Sturmian bounds for H₂₁²⁰⁺ as a centred dodecahedron

Nucleus 1 (charge 1) is at the origin; nuclei 2–21 (charge 1) are 2.5 from the origin along (±1,±1,±1) and the cyclic shifts of (0,±(√5+1),±(√5−1)). They are held fixed. An electron in ℝ³, at distances r₁, …, r₂₁ from them, has H = −½Δ − 1/r₁ − … − 1/r₂₁ in atomic units. We enclose its ground energy E.

Bounds are rounded outwards (lower ones down, upper ones up), and the ratios Mv/v up for E's lower bound and down for its upper one. Gaps and percentages of −E come from the printed bounds.

The point group Ih makes the sites within {2–21} equivalent. The table gives the distances Rᵢⱼ, the potential of the other charges Zⱼ, and ⟨H⟩ (rounded up) in each nucleus's own 1s orbital. Distances, overlaps and matrices are shown rounded, but used unrounded.
site | to 1 | to 2–21 | Σ Zⱼ/Rᵢⱼ | 1s energy
1 | – | 2.5 (×20) | 8.00 | −8.31
2 | 2.5 | 1.78 (×3), 2.89 (×6), 4.08 (×6), 4.67 (×3), 5 | 6.47 | −6.80
Site 1 gives E ≤ −8.31, and merging all 21 units of charge gives E ≥ −220.5.

In the inner product of −½Δ + k²/2, k/rᵢ = Σₙ Pᵢₙ/n, where Pᵢₙ projects on the n² Sturmians of shell n about site i (hydrogen orbitals, all with exponent k). So H ≥ −k²/2 exactly when K = Σ ZᵢPᵢₙ/n is at most k (Birman–Schwinger). Past shell N, replacing 1/n by 1/(N+1) raises K and gives a lower bound on E, while replacing it by 0 gives an upper bound. As Σₙ Pᵢₙ = 1, either leaves a finite matrix.

For N = 1, K ≤ 10.5 + ½Σ ZᵢPᵢ₁, and that sum's nonzero eigenvalues are those of Mᵢⱼ = S(Rᵢⱼ)Zⱼ, with the overlap S(R) = (1+kR)e^(−kR). For a positive v, the top one lies between the least and greatest (Mv)ᵢ/vᵢ (Collatz–Wielandt). At k = 11.2, S(1.78) = 4.4×10⁻⁸ and the rest are under 0.0005. With v = 1 the greatest ratio is 1.001. So K ≤ 10.5 + 1.001/2 ≤ 11.2, and E ≥ −62.72.
For the upper bound, K ≥ Σ ZᵢPᵢ₁. At k = 1.8, S(1.78) = 0.170, S(2.5) = 0.061, S(2.89) = 0.034, S(4.08) = 0.0054, S(4.67) = 0.0021 and S(5) = 0.0012. Here are M, with its columns summed over equivalent sites, and a v:
M | 1 | 2–21 | v | Mv/v
1 | 1 | 1.222 | 1 | 2.221
2 | 0.061 | 1.755 | 1 | 1.815
So K reaches 1.815 ≥ 1.8, and E ≤ −1.62.

For N = 2, K ≤ 7 + Σ Zᵢ(2Pᵢ₁/3 + Pᵢ₂/6). The ground state is positive, hence symmetric, which leaves 5 functions: the 1s, the 2s and the 2p that points away from the centroid, each summed over equivalent sites and divided by the root of their number. With w = kR, overlaps along a bond are e^(−w) times −2w²/3 (1s, 2s), 1+w−2w²/3+w³/3 (2s, 2s), 2w(1+w)/3 (1s, facing 2p), w(1+w−w²)/3 (2s, facing 2p), 1+w−w³/3 (parallel 2pσ) and 1+w+w²/3 (2pπ). At k = 7.7, let G be the Gram matrix, and d be 7.7 − 7 divided by 2Zᵢ/3 or Zᵢ/6. Then G ≤ diag(d) proves K ≤ k.
G | 1s on 1 | 2s on 1 | 1s on 2–21 | 2s on 2–21 | 2p on 2–21 | d
1s on 1 | 1.000 | 0.000 | 4×10⁻⁷ | −5×10⁻⁶ | −5×10⁻⁶ | 1.05
2s on 1 | 0.000 | 1.000 | −5×10⁻⁶ | 4×10⁻⁵ | 4×10⁻⁵ | 4.2
1s on 2–21 | 4×10⁻⁷ | −5×10⁻⁶ | 1.000 | −0.0004 | −0.0002 | 1.05
2s on 2–21 | −5×10⁻⁶ | 4×10⁻⁵ | −0.0004 | 1.002 | 0.001 | 4.2
2p on 2–21 | −5×10⁻⁶ | 4×10⁻⁵ | −0.0002 | 0.001 | 1.001 | 4.2
diag(d) − G has the positive pivots 0.0500, 3.20, 0.0500, 3.20 and 3.20, so E ≥ −29.645.

More shells, with k tuned, give these bounds in interval arithmetic. Only functions invariant under Ih are needed, as the ground state is positive.
N | functions | tail 21/(N+1) | lower | upper | gap/(−E) | time
1 | 2 | 21/2 | −60.6 | −1.6 | 698% | 20 ms
2 | 5 | 7 | −29.4 | −2.6 | 317% | 20 ms
3 | 9 | 21/4 | −18.1 | −3.7 | 170% | 20 ms
4 | 15 | 21/5 | −12.6 | −4.8 | 92% | 20 ms
6 | 33 | 3 | −8.80 | −7.01 | 21% | 20 ms
8 | 64 | 7/3 | −8.49 | −8.27 | 2.6% | 20 ms
12 | 170 | 21/13 | −8.463 | −8.449 | 0.17% | 60 ms
16 | 357 | 21/17 | −8.4598 | −8.4554 | 0.052% | 0.2 s
20 | 646 | 1 | −8.4589 | −8.4567 | 0.026% | 0.9 s
From N = 12 to 20 the gap falls like N^−3.6. The upper bound passes site 1's −8.31 by N = 12. An uncertified Ritz calculation in 630 Gaussians gives −8.4579.

A cut only misprices the weight beyond it. Here, uncertified, are the N = 20 trial state's weights ⟨Pᵢₙ⟩ in percent, the Gaussians' ⟨1/rᵢ⟩ = −∂E/∂Zᵢ, and the same derivative of the N = 2 lower bound.
site | n=1 | 2 | 3 | 4 | 5 | 6 | 7 | 8 | n>8 | ⟨1/rᵢ⟩ | at N=2
1 | 21.7 | 32.0 | 24.5 | 13.9 | 6.0 | 1.5 | 0.2 | 0.1 | 0.1 | 1.13 | 2.56
2 | 0.2 | 1.2 | 4.0 | 10.2 | 19.2 | 25.3 | 22.2 | 12.0 | 5.7 | 0.400 | 2.81
So ⟨−½Δ⟩ ≈ −8.458 + 1.13 + 20×0.400 ≈ 0.67. Cutting only some sites from 20 shells to 2 drops the lower bound from −8.459 to −29.39 for {2–21} (248% of −E) and −8.521 for {1} (0.73%).

Taking one nucleus away, with the others fixed, releases its repulsion less the rise in E:
removed | N | new E | repulsion lost | net energy released
1 | 16 | [−7.5764, −7.5719] | 8 | [7.1130, 7.1197]
2 | 9 | [−8.093, −8.035] | [6.4719, 6.4720] | [6.048, 6.109]
Losing nucleus 1 provably releases most among these.